Free energy of a spin-1/2 Heisenberg cluster of seven sites

Quantum spins a, b, c, d, e, f, g of size 1/2 have H = ΣJ S·S′ = −(a·b + b·c + c·d + e·f) + b·g + c·g + e·g + f·g. With ħ and Boltzmann's constant 1, bound F = −T ln Z at T = 1.

Bounds are rounded outwards (lower ones down, upper ones up), and the gaps between them come from the printed numbers.

There are 2⁷ = 128 states. With X = S(S + 1) = 3/4, the means mₙ of Hⁿ over them are m₁ = 0, m₂ = ΣJ²XX′/3 = (4×(3/4)² + 4×(3/4)²)/3 = 3/2 and, with two triangles, bcg and efg, m₃ = (2/3)ΣΠ(JX) − ΣJ³XX′/6 = (2/3)(−2×27/64) − 0/6 = −9/16. Exact integer traces give the next ones as 87/16, −255/64, 6453/256, −12159/512.

Adding angular momenta, −b·(a + c) ≥ −1/2, g·(b + c + e + f) ≥ −3/2, −c·d ≥ −1/4 and −e·f ≥ −1/4, so H ≥ −5/2. Likewise −b·(a + c) ≤ 1, g·(b + c + e + f) ≤ 1, −c·d ≤ 3/4 and −e·f ≤ 3/4, so H ≤ 7/2.

Z/128 is the mean over the spectrum of φ(x) = exp(−x), whose derivatives alternate in sign. A Gauss, Radau or Lobatto rule replaces the spectrum by a few weighted nodes with the same first K moments. It fixes none, one or both of those two ends as nodes, and the others are the roots of an orthogonal polynomial. By Hermite's remainder it overestimates Z if it has a node at −5/2, and otherwise underestimates it.
K = 2: Radau gives (6/31) φ(−5/2) + (25/31) φ(3/5) ≈ 2.3579 + 0.4426, so F ≥ −5.882.
   Radau gives (49/55) φ(−3/7) + (6/55) φ(7/2) ≈ 1.368 + 0.003, so F ≤ −5.167.
K = 3: Lobatto gives (193/1292) φ(−5/2) + 0.8097 φ(33/116) + (61/1492) φ(7/2) ≈ 1.8198 + 0.6092 + 0.0012, so F ≥ −5.741.
   Gauss, from the roots of 8x² + 3x − 12, gives 0.4243 φ((−3 − √393)/16) + 0.5757 φ((−3 + √393)/16) ≈ 1.767 + 0.201, so F ≤ −5.529.
K = 4: Radau, from the roots of 488x² − 452x − 351, gives (381/3829) φ(−5/2) + 0.5373 φ(−0.5032) + 0.3632 φ(1.429) ≈ 1.2122 + 0.8887 + 0.0870, so F ≥ −5.635.
   Radau, from the roots of 1544x² + 1468x − 1935, gives 0.32411 φ(−1.6916) + 0.6587 φ(0.7408) + 0.01723 φ(7/2) ≈ 1.759 + 0.314 + 0.001, so F ≤ −5.581.
K = 5: Lobatto, from the roots of 809x² − 306x − 708, gives 0.08746 φ(−5/2) + 0.44098 φ(−0.76530) + 0.46439 φ(1.1435) + 0.007168 φ(7/2) ≈ 1.0655 + 0.9479 + 0.1480 + 0.0002, so F ≥ −5.623.
   Gauss, from the roots of 2032x³ + 752x² − 7084x + 15, gives 0.19410 φ(−2.0623) + 0.56977 φ(0.0021179) + 0.23613 φ(1.6901) ≈ 1.526 + 0.569 + 0.044, so F ≤ −5.612.
K = 6: Radau, from the roots of x³ − 0.961823x² − 2.25257x + 0.965369, gives 0.06914 φ(−5/2) + 0.2495 φ(−1.313) + 0.52440 φ(0.38996) + 0.1570 φ(1.885) ≈ 0.8423 + 0.9275 + 0.3551 + 0.0238, so F ≥ −5.617.
   Radau, from the roots of x³ + 0.9193x² − 2.964x − 0.6809, gives 0.16670 φ(−2.1504) + 0.5131 φ(−0.2184) + 0.31702 φ(1.450) + 0.0031456 φ(7/2) ≈ 1.432 + 0.638 + 0.074 + 9×10⁻⁵, so F ≤ −5.614.

Twenty traces took <0.01 s. Gaps are relative to −T ln 128 − F, which is 0.764 at the last row's midpoint.
K | F ≥ | F ≤ | gap
6 | −5.6170 | −5.6149 | 0.27%
7 | −5.61634 | −5.61601 | 0.043%
8 | −5.616148 | −5.616101 | 0.0062%
9 | −5.6161351 | −5.6161291 | 0.00079%
10 | −5.61613152 | −5.61613081 | 9.3×10⁻⁵%
For the lower bound at K = 6, the bond-by-bond floor −4 gives −5.6195, and the floor −2.47 from a certified diagonalization gives −5.6169.

The susceptibility has χT = tr M²e^(−H/T)/Z, with M = ΣSᶻ. The same rules bound that trace, on the spectrum weighted by M², and it is divided by the opposite bound on Z. The mean of M² over all states is ΣX/3 = 7/4, that of M²H is (2/9)ΣJXX′ = 0, and higher powers of H give 9/4, −57/32, 567/64, −3315/256. With K = 12:
T | F ≥ | F ≤ | χT ≥ | χT ≤
4 | −19.601 | −19.600 | 1.740 | 1.741
2 | −10.094 | −10.093 | 1.725 | 1.726
1 | −5.617 | −5.616 | 1.739 | 1.740
1/2 | −3.731 | −3.730 | 1.977 | 1.978
1/4 | −2.998 | −2.996 | 2.40 | 2.42